Which cubic operators a lower bound can do without

Example 1: the radical C₃H₂N (SMILES C=C1[C]=N1), in STO-3G

The radical C₃H₂N (SMILES C=C1[C]=N1, with its heavy atoms numbered from the left). Its nuclei are fixed at these points, in Å:
C1 0 0.011 −1.485
C2 0.014 0.025 −0.168
C3 −0.08 0.683 1.134
N 0.064 −0.62 1.029
H5 0.331 0.86 −2.058
H6 −0.38 −0.839 −2.03
We keep 19 electrons in 18 localized ROHF/STO-3G orbitals of the doublet, and freeze 8 core electrons. Filled in Hartree–Fock: 1 = σ(C1–C2), 2 = σ(C1–H5), 3 = σ(C1–H6), 4 = σ(C2–C3), 5 = π(C2–C3–N), 6 = σ(C2–N), 7 = sp(C3), 8 = σ(C3–N), 9 = sp(N). Half filled: 10 = p(C1). Empty: 11 = σ*(C1–C2), 12 = π*(C1–C2–N), 13 = σ*(C1–H5), 14 = σ*(C1–H6), 15 = σ*(C2–C3), 16 = σ*(C2–N), 17 = π*(C3–N), 18 = σ*(C3–N).

H is the Hamiltonian in these orbitals, defined by its integrals rounded to doubles, and E₀ is its lowest doublet energy, in this finite basis and not the continuum. Energies are in millihartree, measured from the Hartree–Fock energy, rounded to −166.87256 hartree. Hartree–Fock means the solution that our iterations reach, which need not be the lowest. Bounds are proved, rounding errors included, and other numbers are only computed. The bounds are rounded outwards, and the windows between them come from the printed numbers. A solve can stop short of its optimum, usually by under 0.1 millihartree, so two solves of the same program can differ slightly.

A lower bound L comes from a semidefinite program that writes H − L as a sum of squares, plus terms that vanish at this electron number and spin. The P, Q and G conditions supply the squares O†O in which O is a sum of terms a_p a_q (P), of terms a†_p a†_q (Q), or of terms a†_p a_q and a constant (G). The T2′ condition supplies (C + u)†(C + u) + (C + v)(C + v)†, whose three-body parts cancel. Here C is a sum of cubic terms a†_p a_q a_r, and u and v are sums of single annihilators. We take the state with S_z = S, and use the terms of T2′ that change S_z by ½. The dual program minimizes the energy over one- and two-electron density matrices that give the vanishing terms a zero mean and no allowed square a negative one. No real state need have these relaxed density matrices. A square's mean is a quadratic form in its coefficients, so each condition says that this form's matrix has no negative eigenvalue. To write it, we normal-order the terms with respect to Hartree–Fock, and count distinct products of spin-orbital operators as orthonormal.

An upper bound comes from a trial state, for which we try two or more choices of orbitals and starting point, suggested by a rough solve with T2′, and keep the most promising. Apart from the bound, we compute the state's second-order perturbation correction, from a random sample of its terms if there are too many to sum.

A selected-CI trial state of about 500,000 determinants in localized orbitals gives E₀ ≤ −280.4, and second-order perturbation theory would lower its energy by 2.7. P, Q and G give E₀ ≥ −404.4, so the window between the bounds is 124.0 wide.

The whole T2′ matrix has rows for 18³ = 5832 index triples pqr. It gives E₀ ≥ −289.6, a window of 9.2. We now shrink it. Each round tries removing each of several sets of triples, solves again, and keeps the removal that loses least per triple. We stop after 11 rounds, or sooner if we have lost 40% of the whole matrix's gain or have fewer than four candidates.

We sort the orbitals into classes: f = 1–9 (filled); h = 10 (half filled); e = 11–18 (empty). A pattern such as e†fe stands for the terms a†_p a_q a_r with p in e, one of q and r in f and the other in e.

Two measures of a set come from the present certificate, before any new solve. Its weight is its share of the squared coefficients of all the cubic terms. Its deletion cost is the mean that the squares would have at the relaxed density matrices, where they now vanish, if we just deleted those terms.

We consider the patterns with a class for every index. A round's candidates are those that hold between 5% and 60% of the remaining triples, counting as one any that would remove the same triples. We measure them all, or a random 50 if there are more. If there are more than eight, we try the five with the lowest ratio of deletion cost to (triples removed)^1.5, and three others at random.

Round 1, with 5832 triples.
set | triples | weight | deletion cost
f†ff | 729 | 18% | 22.8
f†fe | 1296 | 20% | 28.6
f†ee | 576 | 1.9% | 58.3
e†ff | 648 | 2.7% | 78.0
e†fe | 1152 | 19% | 20.0
e†ee | 512 | 9.9% | 10.3
Losses (here and below, from the unrounded bounds), smallest first: e†ee 2.8, f†ff 5.4, e†fe 6.3, f†fe 8.2, f†ee 8.9, e†ff 11.4.
We remove e†fe, which leaves E₀ ≥ −295.9, a window of 15.5.

Round 2, with 4680 triples.
set | triples | weight | deletion cost
f†ff | 729 | 5.9% | 7.6
f†fe | 1296 | 38% | 39.2
f†ee | 576 | 2.4% | 64.6
e†ff | 648 | 1.6% | 42.3
e†ee | 512 | 22% | 18.1
Losses, smallest first: f†ff 5.0, e†ee 8.7, e†ff 13.1, f†fe 17.5, f†ee 19.3.
We remove f†ff, which leaves E₀ ≥ −300.9, a window of 20.5.

Round 3, with 3951 triples.
set | triples | weight | deletion cost
f†fe | 1296 | 46% | 45.4
f†ee | 576 | 2.3% | 61.3
e†ff | 648 | 1.6% | 39.7
e†ee | 512 | 22% | 18.1
Losses, smallest first: e†ee 10.3, e†ff 15.8, f†ee 25.7, f†fe 32.0.
We remove e†ee, which leaves E₀ ≥ −311.2, a window of 30.8.

Of the 114.8 that the whole matrix gains over P, Q and G, 68% of the triples keep 90% and 59% of the triples keep 81%.

Example 2: CF⁻ at 2.70 Å (triplet), in 6-31G

The definitions and methods carry over from above, with every symbol now referring to this example.

CF⁻, with its nuclei 2.70 Å apart along z. We keep 12 electrons in 16 localized ROHF/6-31G orbitals of the triplet, and freeze 4 core electrons. Filled in Hartree–Fock: 1 = s(C), 2 = s(F), 3 = px(F), 4 = py(F), 5 = pz(F). Half filled: 6 = px(C), 7 = py(C). Empty: 8 = pz(C). Outer (empty, and beyond the valence shells): 9–12 = s, px, py, pz on C; 13–16 = s, px, py, pz on F.

H is the Hamiltonian in these orbitals, defined by its integrals rounded to doubles, and E₀ is its lowest triplet energy, in this finite basis and not the continuum. Energies are in millihartree, measured from the Hartree–Fock energy, rounded to −137.05712 hartree.

A selected-CI trial state of about 1 million determinants in localized orbitals gives E₀ ≤ −173.8, and second-order perturbation theory would lower its energy by less than 0.01. P, Q and G give E₀ ≥ −212.8, so the window between the bounds is 39.0 wide.

The whole T2′ matrix has rows for 16³ = 4096 index triples pqr. It gives E₀ ≥ −178.7, a window of 4.9. We now shrink it.

The sets are built from these groups of orbitals. A group's change in occupation is the sum of |occupation − Hartree–Fock occupation| over its orbitals.
group | orbitals | change in occupation in the trial state
s(C) | 1 | 0.045
filled(F) | 2–5 | 0.124
half-filled(C) | 6, 7 | 0.011
pz(C) | 8 | 0.092
outer(C) | 9–12 | 0.029
outer(F) | 13–16 | 0.059

We consider the sets of triples with at least k indices in a union of up to k groups, for k = 1, 2 or 3.

Round 1, with 4096 triples. We try 8 of the 48 candidates.
set | triples | weight | deletion cost
(a) at least one index in outer(C) | 2368 | 31% | 23.6
(b) at least two indices in s(C) ∪ half-filled(C) | 378 | 15% | 30.6
(c) at least two indices in filled(F) ∪ pz(C) | 950 | 28% | 120
(d) all three indices in outer(C) ∪ outer(F) | 512 | 3.3% | 1.4
(e) at least two indices in outer(C) ∪ outer(F) | 2048 | 49% | 26.4
(f) all three indices in s(C) ∪ outer(C) ∪ outer(F) | 729 | 11% | 7.5
(g) all three indices in half-filled(C) ∪ pz(C) ∪ outer(F) | 343 | 9.0% | 9.3
(h) all three indices in half-filled(C) ∪ outer(C) ∪ outer(F) | 1000 | 12% | 8.1
Losses (here and below, from the unrounded bounds), smallest first: (d) 0.43, (g) 2.0, (f) 2.4, (h) 3.7, (b) 6.5, (e) 9.0, (a) 11.8, (c) 16.7.
We remove (d), which leaves E₀ ≥ −179.2, a window of 5.4.

Round 2, with 3584 triples. We try 8 of the 42 candidates.
set | triples | weight | deletion cost
(a) at least one index in half-filled(C) | 1352 | 24% | 24.0
(b) at least one index in outer(C) | 1920 | 28% | 23.1
(c) at least one index in outer(F) | 1920 | 47% | 87.8
(d) all three indices in filled(F) ∪ outer(F) | 448 | 34% | 79.7
(e) at least two indices in outer(C) ∪ outer(F) | 1536 | 50% | 25.7
(f) all three indices in filled(F) ∪ half-filled(C) ∪ outer(C) | 936 | 22% | 18.6
(g) all three indices in filled(F) ∪ half-filled(C) ∪ outer(F) | 936 | 44% | 83.1
(h) all three indices in half-filled(C) ∪ outer(C) ∪ outer(F) | 488 | 8.5% | 6.7
Losses, smallest first: (h) 3.3, (f) 6.4, (e) 8.6, (a) 10.1, (b) 11.8, (d) 16.7, (g) 20.0, (c) 21.1.
We remove (e), which leaves E₀ ≥ −187.7, a window of 13.9.

Round 3, with 2048 triples. We try 8 of the 40 candidates.
set | triples | weight | deletion cost
(a) at least one index in half-filled(C) | 968 | 32% | 18.9
(b) at least two indices in s(C) ∪ pz(C) | 176 | 17% | 10.0
(c) all three indices in filled(F) ∪ half-filled(C) | 216 | 1.7% | 2.0
(d) all three indices in filled(F) ∪ outer(C) | 256 | 1.8% | 2.7
(e) at least two indices in half-filled(C) ∪ outer(F) | 464 | 22% | 5.5
(f) all three indices in s(C) ∪ half-filled(C) ∪ outer(C) | 135 | 15% | 17.0
(g) all three indices in filled(F) ∪ half-filled(C) ∪ outer(C) | 648 | 5.1% | 6.9
(h) all three indices in half-filled(C) ∪ pz(C) ∪ outer(F) | 135 | 2.1% | 2.3
Losses, smallest first: (h) 1.4, (c) 2.1, (d) 2.6, (e) 4.7, (f) 4.9, (g) 6.1, (b) 7.3, (a) 8.6.
We remove (a), which leaves E₀ ≥ −196.3, a window of 22.5.

Of the 34.1 that the whole matrix gains over P, Q and G, 88% of the triples keep 99% and 26% of the triples keep 48%.

Example 3: NaC⁻ at 4.20 Å (triplet), in 6-31G

The definitions and methods carry over from above, with every symbol now referring to this example.

NaC⁻, with its nuclei 4.20 Å apart along z. We keep 6 electrons in 16 localized ROHF/6-31G orbitals of the triplet, and freeze 12 core electrons. Filled in Hartree–Fock: 1 = s(Na), 2 = s(C). Half filled: 3 = px(C), 4 = pz(C). Empty: 5 = py(Na), 6 = px(Na), 7 = pz(Na), 8 = py(C). Outer (empty, and beyond the valence shells): 9–12 = s, px, py, pz on Na; 13–16 = s, px, py, pz on C.

H is the Hamiltonian in these orbitals, defined by its integrals rounded to doubles, and E₀ is its lowest triplet energy, in this finite basis and not the continuum. Energies are in millihartree, measured from the Hartree–Fock energy, rounded to −199.50052 hartree.

A selected-CI trial state of about 20,000 determinants in localized orbitals gives E₀ ≤ −83.2, and second-order perturbation theory would lower its energy by less than 0.01. P, Q and G give E₀ ≥ −109.8, so the window between the bounds is 26.6 wide.

The whole T2′ matrix has rows for 16³ = 4096 index triples pqr. It gives E₀ ≥ −92.1, a window of 8.9. We now shrink it.

We sort the orbitals into classes: f = 1, 2 (filled); h = 3, 4 (half filled); e = 5–8 (empty valence); o = 9–16 (outer). A pattern such as o†fo stands for the terms a†_p a_q a_r with p in o, one of q and r in f and the other in o, and ∗ is any orbital.

We consider the patterns with at most one ∗.

Round 1, with 4096 triples. We try 8 of the 25 candidates.
set | triples | weight | deletion cost
e†h∗ | 240 | 4.2% | 24.1
e†oo | 256 | 0.1% | 0.27
e†o∗ | 768 | 7.1% | 6.9
o†ho | 256 | 12% | 2.1
o†eo | 512 | 9.9% | 1.4
o†oo | 512 | 6.6% | 0.45
o†o∗ | 1536 | 43% | 7.1
∗†oo | 1024 | 6.7% | 1.9
Losses (here and below, from the unrounded bounds), smallest first: e†oo 0.08, o†oo 0.11, ∗†oo 0.41, o†eo 0.48, o†ho 0.71, e†o∗ 0.80, o†o∗ 2.4, e†h∗ 2.7.
We remove o†oo, which leaves E₀ ≥ −92.2, a window of 9.0.

Round 2, with 3584 triples. We try 8 of the 24 candidates.
set | triples | weight | deletion cost
e†oo | 256 | 0.1% | 0.33
o†fo | 256 | 17% | 2.1
o†h∗ | 480 | 16% | 12.4
o†eo | 512 | 11% | 1.5
o†o∗ | 1024 | 39% | 5.6
∗†fo | 512 | 26% | 9.7
∗†eo | 1024 | 12% | 5.1
∗†oo | 512 | 0.1% | 1.1
Losses, smallest first: e†oo 0.11, ∗†oo 0.30, o†eo 0.48, o†fo 0.59, ∗†eo 1.1, ∗†fo 1.7, o†o∗ 2.3, o†h∗ 4.9.
We remove e†oo, which leaves E₀ ≥ −92.3, a window of 9.1.

Round 3, with 3328 triples. We try 8 of the 23 candidates.
set | triples | weight | deletion cost
h†o∗ | 384 | 4.5% | 3.3
e†o∗ | 512 | 3.5% | 3.5
o†h∗ | 480 | 16% | 12.4
o†eo | 512 | 11% | 1.4
o†e∗ | 896 | 22% | 10.2
o†o∗ | 1024 | 40% | 5.7
∗†eo | 1024 | 13% | 4.7
∗†oo | 256 | 0.0% | 0.32
Losses, smallest first: ∗†oo 0.20, o†eo 0.51, h†o∗ 0.64, e†o∗ 0.67, ∗†eo 1.1, o†o∗ 2.4, o†e∗ 4.4, o†h∗ 5.1.
We remove ∗†oo, which leaves E₀ ≥ −92.5, a window of 9.3.

Round 4, with 3072 triples. We try 8 of the 22 candidates.
set | triples | weight | deletion cost
e†h∗ | 240 | 5.0% | 23.9
e†o∗ | 512 | 3.0% | 3.0
o†f∗ | 480 | 25% | 15.0
o†eo | 512 | 11% | 1.6
o†e∗ | 896 | 22% | 10.5
o†o∗ | 1024 | 41% | 6.2
∗†fe | 256 | 20% | 31.4
∗†eo | 1024 | 12% | 4.3
Losses, smallest first: o†eo 0.58, e†o∗ 0.68, ∗†eo 1.2, e†h∗ 2.9, o†o∗ 3.0, ∗†fe 4.3, o†e∗ 4.8, o†f∗ 5.4.
We remove o†eo, which leaves E₀ ≥ −93.1, a window of 9.9.

Round 5, with 2560 triples. We try 8 of the 21 candidates.
set | triples | weight | deletion cost
e†o∗ | 512 | 3.6% | 2.9
o†f∗ | 480 | 29% | 14.1
o†ho | 256 | 14% | 2.1
o†e∗ | 384 | 12% | 8.1
o†o∗ | 512 | 36% | 4.7
∗†ho | 512 | 15% | 4.8
∗†ee | 256 | 5.3% | 5.1
∗†eo | 512 | 1.6% | 2.7
Losses, smallest first: ∗†eo 0.61, o†ho 0.86, e†o∗ 0.87, ∗†ho 1.5, ∗†ee 2.1, o†o∗ 2.4, o†e∗ 4.2, o†f∗ 5.7.
We remove ∗†eo, which leaves E₀ ≥ −93.7, a window of 10.5.

Round 6, with 2048 triples. We try 8 of the 27 candidates.
set | triples | weight | deletion cost
f†o∗ | 128 | 0.6% | 1.2
h†h∗ | 120 | 4.6% | 10.6
e†fo | 128 | 1.4% | 0.52
e†ho | 128 | 0.3% | 0.28
e†o∗ | 256 | 1.6% | 0.74
∗†fe | 256 | 19% | 19.7
∗†fo | 512 | 26% | 3.8
∗†ho | 512 | 16% | 3.2
Losses, smallest first: e†ho 0.14, e†fo 0.38, f†o∗ 0.50, e†o∗ 0.53, ∗†ho 1.5, h†h∗ 2.0, ∗†fo 2.2, ∗†fe 4.5.
We remove e†ho, which leaves E₀ ≥ −93.8, a window of 10.6.

Round 7, with 1920 triples. We try 8 of the 25 candidates.
set | triples | weight | deletion cost
f†f∗ | 120 | 21% | 22.0
e†fo | 128 | 1.4% | 0.57
o†ho | 256 | 15% | 2.3
o†ee | 128 | 2.6% | 0.87
o†o∗ | 512 | 39% | 4.8
∗†fo | 512 | 27% | 3.9
∗†he | 256 | 8.7% | 28.9
∗†ho | 384 | 16% | 3.0
Losses, smallest first: o†ee 0.37, e†fo 0.40, o†ho 0.90, ∗†ho 1.4, ∗†fo 2.3, o†o∗ 2.7, ∗†he 5.2, f†f∗ 5.4.
We remove o†ee, which leaves E₀ ≥ −94.2, a window of 11.0.

Round 8, with 1792 triples. We try 8 of the 26 candidates.
set | triples | weight | deletion cost
h†e∗ | 96 | 2.5% | 1.7
h†o∗ | 128 | 1.1% | 0.71
e†fo | 128 | 1.5% | 0.50
o†fe | 128 | 4.3% | 3.7
o†e∗ | 256 | 6.9% | 6.7
o†o∗ | 512 | 41% | 4.6
∗†fo | 512 | 27% | 3.8
∗†ho | 384 | 17% | 2.9
Losses, smallest first: h†o∗ 0.38, e†fo 0.41, h†e∗ 0.81, ∗†ho 1.4, o†fe 1.8, ∗†fo 2.3, o†o∗ 2.6, o†e∗ 4.1.
We remove h†o∗, which leaves E₀ ≥ −94.6, a window of 11.4.

Round 9, with 1664 triples. We try 8 of the 23 candidates.
set | triples | weight | deletion cost
e†fo | 128 | 1.4% | 0.49
e†f∗ | 240 | 10% | 13.5
o†ho | 256 | 18% | 2.4
o†h∗ | 480 | 23% | 11.5
o†o∗ | 512 | 43% | 5.0
∗†fe | 256 | 19% | 17.8
∗†fo | 448 | 27% | 3.7
∗†ho | 320 | 18% | 2.6
Losses, smallest first: e†fo 0.38, o†ho 1.1, ∗†ho 1.4, ∗†fo 2.1, o†o∗ 2.9, e†f∗ 3.9, ∗†fe 4.4, o†h∗ 5.8.
We remove e†fo, which leaves E₀ ≥ −95.0, a window of 11.8.

Round 10, with 1536 triples. We try 8 of the 22 candidates.
set | triples | weight | deletion cost
f†f∗ | 120 | 22% | 20.1
f†h∗ | 120 | 14% | 14.6
f†o∗ | 128 | 0.4% | 0.91
o†ho | 256 | 18% | 2.4
o†h∗ | 480 | 23% | 11.4
o†o∗ | 512 | 44% | 5.2
∗†fo | 320 | 27% | 3.3
∗†ho | 320 | 18% | 2.6
Losses, smallest first: f†o∗ 0.58, o†ho 1.0, ∗†ho 1.4, ∗†fo 1.7, o†o∗ 3.0, f†h∗ 4.3, f†f∗ 5.4, o†h∗ 5.7.
We remove o†ho, which leaves E₀ ≥ −96.0, a window of 12.8.

Round 11, with 1280 triples. We try 8 of the 19 candidates.
set | triples | weight | deletion cost
f†f∗ | 120 | 25% | 19.3
f†o∗ | 128 | 0.6% | 0.82
e†f∗ | 112 | 12% | 13.2
o†fo | 256 | 37% | 3.5
o†f∗ | 480 | 42% | 13.2
o†e∗ | 256 | 6.6% | 6.3
∗†fo | 320 | 38% | 3.9
∗†he | 256 | 9.6% | 9.7
Losses, smallest first: f†o∗ 0.64, o†fo 2.0, ∗†fo 2.4, e†f∗ 3.6, o†e∗ 4.1, ∗†he 5.0, f†f∗ 5.1, o†f∗ 6.3.
We remove f†o∗, which leaves E₀ ≥ −96.6, a window of 13.4.

Of the 17.7 that the whole matrix gains over P, Q and G, 75% of the triples keep 98%, 44% of the triples keep 88% and 28% of the triples keep 75%.